A spin-6 Bose gas with collision energies 4, 2, 5, 4, 0, 5, 5: bounds for all particle numbers

N bosons of spin f = 6 share one spatial mode, so each has 13 states. With n_F the number of pairs of total spin F = 0, 2, 4, 6, 8, 10, 12,
H = 4 n₀ + 2 n₂ + 5 n₄ + 4 n₆ + 5 n₁₀ + 5 n₁₂.
Bound the ground-state energy E_N for every N, and the energy per pair e = lim 2E_N/N².

Bounds are rounded outwards (lower ones down, upper ones up), and the certificate's constant and x_F terms down. Gaps and percentages come from the printed numbers, and pair fractions are rounded to sum to 1.

The energy per pair is linear in the fractions x_F of pairs with each F, and any condensate bounds it from above. In one Zeeman state the x_F are squared Clebsch–Gordan coefficients, and the energies are about 5 for |6⟩, 5 for |5⟩, 3.308 for |4⟩, 3.838 for |3⟩, 4.129 for |2⟩, 3.779 for |1⟩ and 3.873 for |0⟩. The lowest has x = (0, 0, 0, 0, 45/133, 110/437, 66/161). Among all superpositions of two Zeeman states, the following have the two lowest interior minima. The state √p |5⟩ + √(1 − p) |−4⟩ has at most 5 p² + (440/133) (1 − p)² + 4.3033 p(1 − p), which is at most 2.975 at p = 0.289. The state √p |4⟩ + √(1 − p) |−4⟩ has at most (440/133) p² + (440/133) (1 − p)² + 5.4856 p(1 − p), which is at most 3.026 at p = 1/2. Varying all 13 amplitudes gives e ≤ 2.847, with x ≈ (0.0003, 0.1576, 0.0001, 0.1039, 0.3152, 0.2171, 0.2058).

For k = 1, …, 12, the rank-k multipole's square, N + 2 Σ R_k(F) n_F with the 6j symbol R_k(F) = 13{6 6 F; 6 6 k}, isn't negative. So G_k = Σ R_k(F) x_F ≥ −1/(N − 1), which tends to 0. Minimizing over the x_F under such conditions bounds e from below. Start from e ≥ 0 at x₈ = 1, and each time impose the violated one that gains most. Only the closest runners-up are named, and bounds come from the unrounded minima.
1. G₅ = (−5236 x₀ − 578 x₂ + 2320 x₄ − 903 x₆ − 930 x₈ + 1749 x₁₀ + 484 x₁₂)/5236 is −0.178 there. Imposing G₅ ≥ 0 gives e ≥ 1.430, at x₄ = 93/325 and x₈ = 232/325. In its place, G₆ (which was −0.33) would give 0.995, G₂ (which was −0.48) would give 0.755 and G₁ (which was −0.14) would give 0.714.
2. G₆ = (14212 x₀ − 1938 x₂ − 3800 x₄ + 5253 x₆ − 4710 x₈ + 5797 x₁₀ + 484 x₁₂)/14212 is −0.313 there. Imposing G₆ ≥ 0 gives e ≥ 2.092, at x₀ ≈ 0.030, x₈ ≈ 0.575 and x₁₀ ≈ 0.395. In its place, G₂ (which was −0.24) would give 1.726 and G₁ (which was −0.32) would give 1.722.
3. G₂ = (770 x₀ + 609 x₂ + 280 x₄ − 105 x₆ − 370 x₈ − 275 x₁₀ + 484 x₁₂)/770 is −0.39 there. Imposing G₂ ≥ 0 gives e ≥ 2.378, at x₀ ≈ 0.017, x₂ ≈ 0.326, x₈ ≈ 0.325 and x₁₀ ≈ 0.332. In its place, G₃ (which was −0.091) would give 2.158.
4. G₃ = (−308 x₀ − 184 x₂ + 19 x₄ + 140 x₆ + 58 x₈ − 132 x₁₀ + 121 x₁₂)/308 is −0.293 there. Imposing G₃ ≥ 0 gives e ≥ 2.793, at x₂ ≈ 0.153, x₆ ≈ 0.094, x₈ ≈ 0.331, x₁₀ ≈ 0.218 and x₁₂ ≈ 0.204. In its place, G₁ (which was −0.26) would give 2.674.
All 12 now hold. As Σ x_F = 1,
4 x₀ + 2 x₂ + 5 x₄ + 4 x₆ + 5 x₁₀ + 5 x₁₂ ≥ 2.7924 + 4.999 G₅ + 4.31 G₆ + 1.59 G₂ + 1.524 G₃ + 1.8306 x₀ + 0.4728 x₄,
so for every N, 2.7924 N(N − 1) − 12.423 N ≤ 2E_N ≤ 2.847 N(N − 1). This certificate is rounded. The unrounded one, which isn't printed, proves the stronger 2.793.

Unrounded, the best condensate has, for k ≤ 8, G₁ ≈ 0, G₂ ≈ 0.011, G₃ ≈ 0, G₄ ≈ 0.18, G₅ ≈ 0, G₆ ≈ 0.0083, G₇ ≈ 0.13, G₈ ≈ 0.036. With its energy rounded up to 2.847, the excess of 0.0546 over 2.7924 comes from the certificate's terms (multiplier times value in the unrounded state), led by 4.31·0.00827 for G₆ (65%) and 1.59·0.0112 for G₂ (33%). The other 2% is rounding and smaller terms.

Any q of the bosons have at least the q-particle ground energy, so that energy per pair also bounds e. It can be taken for the plain H, or after subtracting the best multiples of the G_k.
q | levels | e ≥, plain | e ≥, with G_k | gap | time
2 | 7 | 0.000 | 2.793 | 6.0% | 1 ms
3 | 25 | 1.216 | 2.793 | 6.0% | 0.2 s
4 | 86 | 1.216 | 2.793 | 6.0% | 0.4 s
6 | 676 | 2.065 | 2.793 | 6.0% | 5 s
Gaps are shares of 341/91 − 2.847, the gain over the mean pair energy. So 2.793 ≤ e ≤ 2.847, with the lower bound from the unrounded certificate. With the energy capped at that upper bound, the linear program proves that the optimal condensate has x₀ ≤ 0.025 and a spin per boson, √(42 G₁), of at most 2.17.

At finite N, the bounds on E_N are:
N | ≥ (same certificate) | ≥ (linear program at this N) | ≤ (diagonalization) | ≤ (condensate)
4 | −8.1 | 1.3 | 7.4 | 17.1
5 | −3.2 | 4.9 | 18.9 | 28.5
6 | 4.6 | 12.0 | 31.0 | 42.8
8 | 28.4 | 37.4 | 61.9 | 79.8
9 | 44.6 | 54.1 | 84.9 | 102.5